Weighted cluster bounds for the site-dependent Hubbard model on the square lattice of staggered dimers at n = 1

Spin-½ electrons move on an infinite two-dimensional lattice with sites A and B in each cell. Each cell's bonds, with the far end's cell offset in brackets, are of three types:
  α (dimers): A–B, with t = 1
  β (between dimers): B–A(1,0), B–A(0,1), with t = 0.8
  γ (between dimers): B–A(1,1), with t = 0.8
Each site has four bonds.

  H = −Σ_bonds t T_ij + Σ_sites (U/2) q_i²,

with T_ij = Σ_σ (c†_iσ c_jσ + h.c.) and q_i = n_i − 1. Here U = 0 on A; U = 2 on B. There is n = 1 electron per site, and e is the ground-state energy per site. How well do clusters of 2 to 8 sites, and stars, bound e from below?

Bounds are rounded outwards (lower ones down, upper ones up), and levels are rounded down unless marked “about”. Unless stated otherwise, gaps and percentages come from the printed numbers.

Single bonds. Sharing each site's terms equally among its bonds writes H as a sum of two-site operators h.
  α, 1 per cell (1 = A, 2 = B): h = −T_12 + 0.25 q_2². With N = 0 to 4 electrons the lowest levels are 0.25, 0.125 − 0.125√65 ≥ −0.8828, 0.125 − 0.125√257 ≥ −1.8790, 0.125 − 0.125√65 ≥ −0.8828 and 0.25.
  β, 2 per cell (1 = B, 2 = A): h = −0.8 T_12 + 0.25 q_1². The levels are 0.25, 0.125 − 0.025√1049 ≥ −0.6848, −1.4799, 0.125 − 0.025√1049 ≥ −0.6848 and 0.25.
  γ, 1 per cell (1 = B, 2 = A): the same h as β.
The minima add, so e ≥ [−1.879 + 2 × (−1.4799) − 1.4799]/2 ≥ −3.1594.

Stars. Give each site its own terms and half of each of its bonds. Its neighbours then enter through a single orbital 2, with hopping ½√(Σt²).
  A: Σt² = 1² + 3 × 0.8², so h = −√0.73 T_12, with lowest levels 0, −0.1√73 ≥ −0.8545, −0.2√73 ≥ −1.7089, −0.1√73 ≥ −0.8545 and 0 for N = 0 to 4.
  B: Σt² = 1² + 3 × 0.8², so h = −√0.73 T_12 + q_1², with lowest levels 1, 0.5 − 0.7√2 ≥ −0.4900, 0.5 − 0.1√317 ≥ −1.2805, 0.5 − 0.7√2 ≥ −0.4900 and 1 for N = 0 to 4.
So e ≥ [−1.7089 − 1.2805]/2 = −1.4947.

Upper bounds come from trial states. Uncorrelated sites, filled at random so as to minimize just the on-site terms, have energy 0. A Hartree–Fock state with no appreciable local spins and about equal densities on equivalent sites gives e ≤ −1.1551. Separate strips holding 7/8 of the bonds, in matrix-product states of bond dimension 50, give e ≤ −1.0141. A gap is the distance from a lower bound to −1.1551, relative to the energy 1.1551 gained over the uncorrelated sites.

Anderson's clusters. Averaging a ground state over the lattice's symmetries keeps its energy and gives equivalent terms equal means. So if a cluster operator h has the same total coefficient, for each type of term, as one cell of H, then 2e = ⟨h⟩, which is at least the lowest level λ of h over all sectors of particle number and Sᶻ. Particle–hole symmetry makes a chemical potential unnecessary. A cluster's means refer to the lowest state of h, or to a mixture if there are several. Several clusters (I, II, …) may share h, and then their λ add. In equal sharing, each of them counts once for every symmetric copy that it has per cell. The table gives the lower bound on e when each total is shared equally, and when the shares are optimized. Sites are named by position, so B10 is site B of cell (1,0).
row | sites | shape | bonds | largest sector | equal weights | optimized | gap | seconds
(a) | A00 B00 A01; A00 B00 A11 | path; path | 1α 1β; 1α 1γ | 9 | −2.3620 | −2.3620 | 104% | 0.1
(b) | B00 A01 B01 A11 | 4-ring | 1α 2β 1γ | 36 | −1.5832 | −1.5820 | 37% | <0.1
(c) | A00 B00 A01 A11 | star | 1α 1β 1γ | 36 | −1.8146 | −1.8146 | 57% | <0.1
(d) | A00 B00 A01 B01 A11 | 4-ring, one dangling site | 2α 2β 1γ | 100 | −1.6350 | −1.5190 | 32% | 0.2
(e) | A00 B00 A01 A10 A11 | star | 1α 2β 1γ | 100 | −1.4770 | −1.4770 | 28% | <0.1
(f) | B00 A01 B01 A10 B10 A11 | two 4-rings | 2α 4β 1γ | 400 | −1.5748 | −1.5741 | 36% | 0.3
(g) | A00 B00 A01 B01 A10 A11 | 4-ring, two dangling sites | 2α 3β 1γ | 400 | −1.5280 | −1.4770 | 28% | 0.7
(h) | A00 B00 A01 B01 A10 B10 A11 | two 4-rings, one dangling site | 3α 4β 1γ | 1225 | −1.5049 | −1.4770 | 28% | 1
(i) | B00 A01 B01 A02 B02 A11 B11 A12 | three 4-rings | 3α 5β 2γ | 4900 | −1.5161 | −1.4022 | 21% | 100
(j) | A00 B00 A01 B01 A10 B10 A11 B11 | two 4-rings, two dangling sites | 4α 4β 1γ | 4900 | −1.4945 | −1.4770 | 28% | 11
With equal weights (d), (f), (g), (h), (i) and (j) each lose to some smaller cluster. At equal size, optimized (e) beats (d) and (g) beats (f) despite having fewer bonds.

Number the sites as listed, from 1. Row (b) has bonds α 23, β 12 34, γ 14. Its optimized weights round to
  h = −T_23 − 0.79 T_12 − 0.81 T_34 − 0.8 T_14 + 0.38 q_1² + 0.62 q_3².
With 0, 1, 2, … electrons the lowest levels are about 1.00, −0.99, −2.83, −3.09, −3.164, −3.09, −2.83, −0.99, 1.00. The proved minimum gives e ≥ −3.1640/2 = −1.5820.

Row (d) has bonds α 12 34, β 23 45, γ 25. Its optimized weights round to
  h = −0.15 T_12 − 0.85 T_34 − 0.84 T_23 − 0.76 T_45 − 0.8 T_25 + 0.52 q_2² + 0.48 q_4².
The levels are about 1.00, −0.90, −2.67, −2.95, −3.038, −3.038, −3.038, −2.95, −2.67, −0.90, 1.00. The proved minimum gives e ≥ −3.0380/2 = −1.5190.

Row (g) has bonds α 12 34, β 23 25 46, γ 26. In its certificate, h is the sum over rows of the coefficient times the average of the operators.
operators | equal share | mean at equal shares (uncertified) | optimized coefficient, rounded
T_ij on α bonds, total −1:
  T_12 | 1/2 | 1.11 | −1
  T_34 | 1/2 | 1.28 | 0
T_ij on β bonds, total −1.6:
  T_23 | 1/3 | 0.49 | −0.8
  T_25 | 1/3 | 1.19 | −0.8
  T_46 | 1/3 | 1.05 | 0
q_i² on B, total 1:
  q_2² | 1/2 | 0.44 | 1
  q_4² | 1/2 | 0.39 | 0
The terms that leave no choice add −0.8 T_26.
The levels are about 1.00, −1.28, −2.954, −2.954, −2.954, −2.954, −2.954, −2.954, −2.954, −2.954, −2.954, −1.28, 1.00. The proved minimum gives e ≥ −2.9540/2 = −1.4770. Equal weights let ⟨T_25⟩ exceed ⟨T_23⟩ by 0.70, and the optimum brings both to about 0.93. Site 4 ends up unused.

Reweighting (g) gains 0.0510, or 14% of its gap at equal weights. By the unrounded bounds of separate runs, reweighting only T_ij gives 81% of that gain and only q_i² gives 4%.

The gap 0.3219 of (g) splits among the terms of H by the difference of their uncertified means:
term | coefficient per site | mean in the bound | in the best trial state | part of the gap
T_ij on α bonds | −0.5 | 1.1581 | 1.2705 | −0.056
T_ij on β bonds | −0.8 | 0.9265 | 0.6416 | 0.228
T_ij on γ bonds | −0.4 | 0.9265 | 0.6416 | 0.114
q_i² on B | 0.5 | 0.4276 | 0.5000 | 0.036

Result: −1.4022 ≤ e ≤ −1.1551, a gap of 21%. The lower bound comes from row (i), by a separate certificate that is not shown.